An angle-dependent inverse-square term in three dimensions

(a) In polar coordinates in three dimensions, let K = −∇² + 16r² + V(θ)/r² with V = 1 − (1/4) cos²θ − 4 cos³θ (ħ²/2m = 1). Decide whether K is bounded below, and if so enclose its lowest energy E₀.
(b) As in (a), with V = 2 − (1/2) cos²θ − 4 cos³θ.
(c) As in (a), with V = 7 − 9 cos²θ − 4 cos³θ.

Bounds are rounded outwards (lower ones down, upper ones up). Gaps and percentages come from the rounded numbers as printed.

(a) Let Λ be the lowest level of the angular operator H = L² + V. The radial problem has Λ/r², so by Hardy's inequality K is bounded below if Λ > −1/4, and not if Λ < −1/4. The ground state of H has no node, so work among functions of θ alone. The angular Laplacian is Δψ = ψ″ + ψ′ cot θ, with weight sin θ. With c = cos θ ∈ [−1, 1], V = −4c³ − c²/4 + 1.

For real W(θ), integrating ‖ψ′ + Wψ‖² by parts gives H = A†A + U, with A = d/dθ + W and U = V + div W − W², where div W = W′ + W cot θ. As A†A ≥ 0, Λ ≥ inf U, and a number lies under U if the difference can be written with no negative term. With W = (bc² + a) sin θ, U = b²c⁶ + (2ab − b²)c⁴ + (4b − 4)c³ + (a² − 2ab − 1/4)c² + (2a − 2b)c + 1 − a², and inf U is largest near a = 0.941 and b = 0.718. For W = (18c²/25 + 23/25) sin θ,
  div W = 72c³/25 + 2c/5 and W² = −324c⁶/625 − 504c⁴/625 + 299c²/625 + 529/625
  U = 324c⁶/625 + 504c⁴/625 − 28c³/25 − 1821c²/2500 + 2c/5 + 96/625
  U + 3/25 = (c − 5/6)²[(324/625)c²(c + 5/6)² + (954/625)(c + 445/954)² + 1679/596250] + (692/16875 − 23c/750) ≥ 0
so Λ ≥ −3/25 = −0.12.

Take ψ = 1 + 3c/2 + c², so that ψ′ = (−2c − 3/2) sin θ. Averaging over the normalized measure, ⟨cⁿ⁺²⟩/⟨cⁿ⟩ = (n + 1)/(n + 3) and odd moments vanish, so ⟨c²⟩ = 1/3, ⟨c⁴⟩ = 1/5 and ⟨c⁶⟩ = 1/7. Then
  norm = ⟨c⁴ + 3c³ + 17c²/4 + 3c + 1⟩ = 1/5 + 17/12 + 1 = 157/60
  kinetic = ⟨−4c⁴ − 6c³ + 7c²/4 + 6c + 9/4⟩ = −4/5 + 7/12 + 9/4 = 61/30
  potential = ⟨−4c⁷ − 49c⁶/4 − 71c⁵/4 − 193c⁴/16 − 7c³/4 + 4c² + 3c + 1⟩ = −7/4 − 193/80 + 4/3 + 1 = −439/240
and Λ ≤ (61/30 − 439/240)/(157/60) = 49/628 < 0.08.

So K is bounded below. Its Friedrichs extension has E₀ = 8(1 + √(Λ + 1/4)), which increases with Λ: E₀ ≥ 8(1 + √(13/100)) = 8 + 4√13/5 > 10.88 and E₀ ≤ 8(1 + √(103/314)) = 8 + 4√32342/157 < 12.59.

So 10.88 ≤ E₀ ≤ 12.59, a gap of 14% of E₀ itself. Numerically (uncertified) E₀ ≈ 12.091. On the same scale the lower bound misses it by 10%, and the upper by 4.1%.

(b) With c = cos θ ∈ [−1, 1], V = −4c³ − c²/2 + 2.

With W = ac sin θ, U = a²c⁴ − 4c³ + (−a² + 3a − 1/2)c² + 2 − a, and inf U is largest near a = 1.51. For W = (3c/2) sin θ,
  div W = 9c²/2 − 3/2 and W² = 9c²/4 − 9c⁴/4
  U = 9c⁴/4 − 4c³ + 7c²/4 + 1/2
  U − 7/15 = 9c⁴/4 − 4c³ + 7c²/4 + 1/30 = (9/4)c²(c − 8/9)² + (1/36)(c + 1)(1 − c) + 1/180 ≥ 0
so Λ ≥ 7/15 > 0.46.

Take ψ = 1 + 3c/2 + c², so that ψ′ = (−2c − 3/2) sin θ. Averaging over the normalized measure, ⟨cⁿ⁺²⟩/⟨cⁿ⟩ = (n + 1)/(n + 3) and odd moments vanish, so ⟨c²⟩ = 1/3, ⟨c⁴⟩ = 1/5 and ⟨c⁶⟩ = 1/7. Then
  norm = ⟨c⁴ + 3c³ + 17c²/4 + 3c + 1⟩ = 1/5 + 17/12 + 1 = 157/60
  kinetic = ⟨−4c⁴ − 6c³ + 7c²/4 + 6c + 9/4⟩ = −4/5 + 7/12 + 9/4 = 61/30
  potential = ⟨−4c⁷ − 25c⁶/2 − 37c⁵/2 − 97c⁴/8 + c³/2 + 8c² + 6c + 2⟩ = −25/14 − 97/40 + 8/3 + 2 = 383/840
and Λ ≤ (61/30 + 383/840)/(157/60) = 2091/2198 < 0.96.

So K is bounded below. Its Friedrichs extension has E₀ = 8(1 + √(Λ + 1/4)), which increases with Λ: E₀ ≥ 8(1 + √(43/60)) = 8 + 4√645/15 > 14.77 and E₀ ≤ 8(1 + √(5281/4396)) < 16.77.

So 14.77 ≤ E₀ ≤ 16.77, a gap of 12% of E₀ itself. Numerically (uncertified) E₀ ≈ 16.517. On the same scale the lower bound misses it by 11%, and the upper by 1.5%.

(c) With c = cos θ ∈ [−1, 1], V = −4c³ − 9c² + 7.

With W = (bc + a) sin θ, U = b²c⁴ + (2ab − 4)c³ + (a² − b² + 3b − 9)c² + (2a − 2ab)c − a² − b + 7, and inf U is largest near a = 2.03 and b = 1.19. For W = (5c/4 + 2) sin θ,
  div W = 15c²/4 + 4c − 5/4 and W² = −25c⁴/16 − 5c³ − 39c²/16 + 5c + 4
  U = 25c⁴/16 + c³ − 45c²/16 − c + 7/4
  U − 7/25 = 25c⁴/16 + c³ − 45c²/16 − c + 147/100 = (25/16)(c² + 8c/25 − 19/20)² + (1 − c)(3c/800 + 43/800) + 39/6400 ≥ 0
so Λ ≥ 7/25 > 0.2.

Take ψ = 1 + 5c + 6c², so that ψ′ = (−12c − 5) sin θ. Averaging over the normalized measure, ⟨cⁿ⁺²⟩/⟨cⁿ⟩ = (n + 1)/(n + 3) and odd moments vanish, so ⟨c²⟩ = 1/3, ⟨c⁴⟩ = 1/5 and ⟨c⁶⟩ = 1/7. Then
  norm = ⟨36c⁴ + 60c³ + 37c² + 10c + 1⟩ = 36/5 + 37/3 + 1 = 308/15
  kinetic = ⟨−144c⁴ − 120c³ + 119c² + 120c + 25⟩ = −144/5 + 119/3 + 25 = 538/15
  potential = ⟨−144c⁷ − 564c⁶ − 688c⁵ − 121c⁴ + 326c³ + 250c² + 70c + 7⟩ = −564/7 − 121/5 + 250/3 + 7 = −1516/105
and Λ ≤ (538/15 − 1516/105)/(308/15) = 1125/1078 < 1.1.

So K is bounded below. Its Friedrichs extension has E₀ = 8(1 + √(Λ + 1/4)), which increases with Λ: E₀ ≥ 8(1 + √(53/100)) = 8 + 4√53/5 > 13.8 and E₀ ≤ 8(1 + √(2789/2156)) = 8 + 4√30679/77 < 17.1.

So 13.8 ≤ E₀ ≤ 17.1, a gap of 23% of E₀ itself. Numerically (uncertified) E₀ ≈ 14.62. On the same scale the lower bound misses it by 5.6%, and the upper by 17%.